Consistent marginals for the spin-1 Heisenberg bond-alternating chain

Each cell n ∈ ℤ has spins aₙ and bₙ of length 1 (ħ = 1), and

H = Σₙ [aₙ·bₙ + 0.5 bₙ·aₙ₊₁].

Bound the ground-state energy per cell, e, by requiring a cluster's density matrix to look translation invariant.

Gaps and percentages come from the printed, rounded numbers.

On the consecutive sites a₁, b₁, a₂, b₂, a₃, b₃ (written a₁…b₃), sharing each term equally among its copies gives

K = (1/3) (a₁·b₁ + a₂·b₂ + a₃·b₃) + (1/4) (b₁·a₂ + b₂·a₃),

whose translates add up to H. The lowest sectors of K begin at −2.26752 for total spin 0 (15 multiplets), −2.136 for 1 (36) and −1.774 for 2 (40). So e ≥ −2.2676 (bounds are verified and rounded outwards). Averaged over translations, the true state has the same reduced density matrix (marginal) on a₁…b₂ and a₂…b₃, and minimizing ⟨K⟩ under that condition raises the bound to −2.2394. To see what matters, each row below requires one more operator to have the same mean on all its copies in the cluster. Each was picked for its gain and simplicity, from up to 13 tried at that step.

operator | copies' means in the previous optimal density matrix | e ≥ | part of the full gain so far
aₙ·bₙ | −1.80, −1.67, −1.80 | −2.2394 | 100%

The multipliers of these conditions add terms that cancel between translates. Rounded, they give the certificate

K′ = 0.15 a₁·b₁ + 0.7 a₂·b₂ + 0.15 a₃·b₃ + 0.25 b₁·a₂ + 0.25 b₂·a₃.

The lowest sectors of K′ begin at −2.2395 for total spin 0, −2.166 for 1 and −1.963 for 2. So e ≥ −2.2395. The last row's −2.2394 uses the multipliers before rounding, in a separate certificate.

Matrix-product states of bond dimension χ give e ≤ −2.061 (χ = 2), −2.180 (χ = 4), −2.185 (χ = 8) and −2.188 (χ = 16 to 32). The best product state found has −1.500, so the correlation energy is about 0.688. The table's three lower bounds impose no condition, equal means for the terms of H, and equal marginals. The gap from the third to −2.188 is given relative to the correlation energy.

best cluster tried of each length | states | no condition | terms of H | marginals | gap | time
a₁b₁a₂ | 27 | −2.323 | −2.323 | −2.323 | 20% | 0.06 s
a₁…a₃ | 243 | −2.271 | −2.2395 | −2.2394 | 7.5% | 0.2 s
a₁…b₃ | 729 | −2.2676 | −2.2394 | −2.2394 | 7.5% | 0.3 s
a₁…a₄ | 2187 | −2.248 | −2.214 | −2.214 | 3.8% | 0.7 s
a₁…b₄ | 6561 | −2.246 | −2.214 | −2.214 | 3.8% | 9 s

Hence −2.214 ≤ e ≤ −2.188. The lower bound comes from the marginals on a₁…b₄, by a separate certificate that is not printed. On a₁…b₄, operators outside H add nothing to the digits of −2.214.

uncertified mean | optimum on 6 spins | on 8 | trial state
aₙ·bₙ | −1.739 | −1.742 | −1.784
bₙ·aₙ₊₁ | −1.000 | −0.943 | −0.810

The optimum has entropy under 0.01 bits on a₁…b₃ but 1.25 on a₁…b₂, a drop that no translation-invariant state can have. On a₁…b₄ the drop is 1.2 bits.

With coefficient g on O = bₙ·aₙ₊₁, equal marginals within a₁…a₄ and freshly optimized trial states with χ ≤ 16 give:

g | e ≥ | e ≤ | product state | gap | ⟨O⟩ at the optimum | in the trial state
0.25 | −2.0463 | −2.0442 | −1.2500 | 0.26% | −0.397 | −0.365
0.5 | −2.214 | −2.188 | −1.500 | 3.8% | −0.943 | −0.810
0.75 | −2.497 | −2.464 | −1.750 | 4.6% | −1.270 | −1.289
1 | −2.835 | −2.802 | −2.000 | 4.1% | −1.417 | −1.401
1.5 | −3.591 | −3.540 | −2.500 | 4.9% | −1.599 | −1.546